A one-dimensional cluster A₃BC with contact forces

The real line holds three bosons A of mass 1, one particle B of mass 2 and a fixed centre C. H = Σpᵢ²/2mᵢ + Σgᵢⱼδ(xᵢ − xⱼ) over ten pairs (ħ = 1), where g(AA) = −2, g(AB) = −2, g(AC) = −4 and g(BC) = −1. Is A₃BC stable, and where is the bottom E of its spectrum?

Decimal bounds, including those on the margin of stability, are rounded outwards (lower ones down, upper ones up). Percentages come from the printed bounds.

A pair of reduced mass μ has the cusp exp(−κ|x|), with κ = −μg: κ(AA) = 2 × 1/2 = 1, κ(AB) = 2 × 2/3 = 4/3, κ(AC) = 4 × 1 = 4 and κ(BC) = 1 × 2 = 2. So A₂ is bound at −½ × 1 × 2 = −1, AB is bound at −½ × 4/3 × 2 = −4/3, AC is bound at −½ × 4 × 4 = −8 and BC is bound at −½ × 2 × 1 = −1.

Share each particle's kinetic energy equally among its attractive pairs (four for A, four for B), which then have reduced masses μ(AA) = 2, μ(AB) = 8/3, μ(AC) = 4 and μ(BC) = 8. That gives E ≥ −Σμg²/2 = −128.

Barta: E is at least the least Hψ/ψ of any positive ψ. The product ψ of the ten cusps cancels every δ, and decays in each gap at the rate a = Σκ of the pairs spanning it. With vᵢ = −∂ᵢ ln ψ/mᵢ, the ten orderings up to reflection have
ordering | a | v | Hψ/ψ = −Σ½mv² | probability
AAABC | 22/3, 38/3, 16, 14 | −22/3, −16/3, −10/3, 1, 0 | −143/3 | 5/112
AAACB | 22/3, 38/3, 16, 6 | −22/3, −16/3, −10/3, 0, 3 | −167/3 | 5/48
AABAC | 22/3, 38/3, 40/3, 14 | −22/3, −16/3, −1/3, −2/3, 0 | −373/9 | 3/56
AABCA | 22/3, 38/3, 40/3, 22/3 | −22/3, −16/3, −1/3, 0, 22/3 | −613/9 | 9/88
AACAB | 22/3, 38/3, 32/3, 6 | −22/3, −16/3, 0, 14/3, 3 | −61 | 5/32
AACBA | 22/3, 38/3, 32/3, 22/3 | −22/3, −16/3, 0, 5/3, 22/3 | −637/9 | 45/352
ABAAC | 22/3, 32/3, 40/3, 14 | −22/3, −5/3, −8/3, −2/3, 0 | −301/9 | 57/896
ABACA | 22/3, 32/3, 40/3, 22/3 | −22/3, −5/3, −8/3, 0, 22/3 | −541/9 | 171/1408
ACAAB | 22/3, 40/3, 32/3, 6 | −22/3, 0, 8/3, 14/3, 3 | −151/3 | 19/128
BAAAC | 6, 32/3, 40/3, 14 | −3, −14/3, −8/3, −2/3, 0 | −71/3 | 209/2688
The least value, in AACBA, proves E ≥ −637/9 ≥ −70.7778. The probabilities go as 1/Πa, and averaging gives E ≤ −2395/44 ≤ −54.4318.

The v need not be a gradient. Squaring ∂ᵢ + mᵢvᵢ proves E ≥ −max Σ½mv² whenever the separation speeds of two neighbours, before and after their exchange, add up to at least −2g: 4 for AA, 4 for AB, 8 for AC and 2 for BC. The centre C keeps v = 0. The optimum rounds to this, with v reversed and negated in mirror images.
ordering | v | Σ½mv²
AAABC | −7.91, −5.91, −3.91, 0.69, 0 | 56.86825
AAACB | −7.51, −5.51, −3.51, 0, 2.69 | 56.77625
AABAC | −8.13, −6.13, −1.58, −2.18, 0 | 56.7095
AABCA | −7.21, −5.21, −0.44, 0, 5.82 | 56.6939
AACAB | −6.73, −4.73, 0, 4.49, 3.57 | 56.65785
AACBA | −6.68, −4.68, 0, 1.56, 6.48 | 56.6912
ABAAC | −8.26, −3.51, −4.06, −2.06, 0 | 56.7975
ABACA | −7.37, −2.55, −3.32, 0, 5.94 | 56.81395
ACAAB | −5.95, 0, 3.27, 5.27, 4.45 | 56.73665
BAAAC | −5.3, −6.05, −4.05, −2.05, 0 | 56.69375
In AACBA, for instance, AA has 2 × 2 = 4, AC has 4.68 + 3.32 = 8 with ACABA, CB has 1.56 + 0.44 = 2 with AABCA and BA has 4.92 − 0.92 = 4 with AACAB. Hence E ≥ −56.86825.

For an upper bound, let the rate in a gap depend freely on the two groups that it separates: a = 6.9 for A–A₂BC, 7 for B–A₃C, 16.7 for C–A₃B, 12.2 for A₂–ABC, 11.6 for AB–A₂C, 14.8 for AC–A₂B and 16.1 for BC–A₃.
ordering | probability | v | Σ½mv² | contacts Σga
AAABC | 0.0464 | −6.9, −5.3, −3.9, −0.3, 0 | 45.55 | −13.8 − 24.4 − 32.2 − 16.7 = −87.1
AAACB | 0.1107 | −6.9, −5.3, −3.9, 0, 3.5 | 57.71 | −13.8 − 24.4 − 64.4 − 7 = −109.6
AABAC | 0.0505 | −6.9, −5.3, −1.3, −1.9, 0 | 41.35 | −13.8 − 24.4 − 29.6 − 66.8 = −134.6
AABCA | 0.1222 | −6.9, −5.3, −1.3, 0, 6.9 | 63.35 | −13.8 − 24.4 − 14.8 − 27.6 = −80.6
AACAB | 0.1537 | −6.9, −5.3, 0, 4.6, 3.5 | 60.68 | −13.8 − 48.8 − 46.4 − 14 = −123
AACBA | 0.1559 | −6.9, −5.3, 0, 2.35, 6.9 | 67.18 | −13.8 − 48.8 − 11.6 − 13.8 = −88
ABAAC | 0.0531 | −6.9, −2.35, −3.2, −1.9, 0 | 36.25 | −13.8 − 23.2 − 29.6 − 66.8 = −133.4
ABACA | 0.1285 | −6.9, −2.35, −3.2, 0, 6.9 | 58.25 | −13.8 − 23.2 − 59.2 − 27.6 = −123.8
ACAAB | 0.1267 | −6.9, 0, 3.2, 4.6, 3.5 | 51.76 | −27.6 − 59.2 − 23.2 − 14 = −124
BAAAC | 0.0523 | −3.5, −4.6, −3.2, −1.9, 0 | 29.76 | −14 − 23.2 − 29.6 − 66.8 = −133.6
The unrounded entries give E ≤ −55.4825, and sums of 3, 8 and 24 such functions, with identical particles told apart and then symmetrized, give −55.7264, −55.9336 and −56.0257 (3.3 s).

Against E ≤ −56.0257, relative gaps are 128% for shared kinetic energy, 26% for Barta and 1.3% for the unrounded v, whose bound is −56.7293 (30 ms). Uncertified, the optimum's multipliers (and the trial state) give probability 0.186 (0.167) to AACBA, 0.169 (0.163) to AACAB and 0.134 (0.132) to ABACA, the trial state's three likeliest orderings, while ⟨δ⟩ is 3.45 (3.36) for AA, 3.63 (3.51) for AB, 5.51 (5.45) for AC and 4.86 (5.01) for BC.

The same bound on the fragments gives thresholds of at least −39.2672 for B + A₃C, at least −31.3944 for A + A₂BC, at least −22.0865 for AB + A₂C, at least −14.1288 for A₂ + ABC, at least −12.8890 for AC + A₂B, at least −11.6649 for C + A₃B and −5 for BC + A₃. So A₃BC is stable, by at least 16.7585, or about 30% of |E|.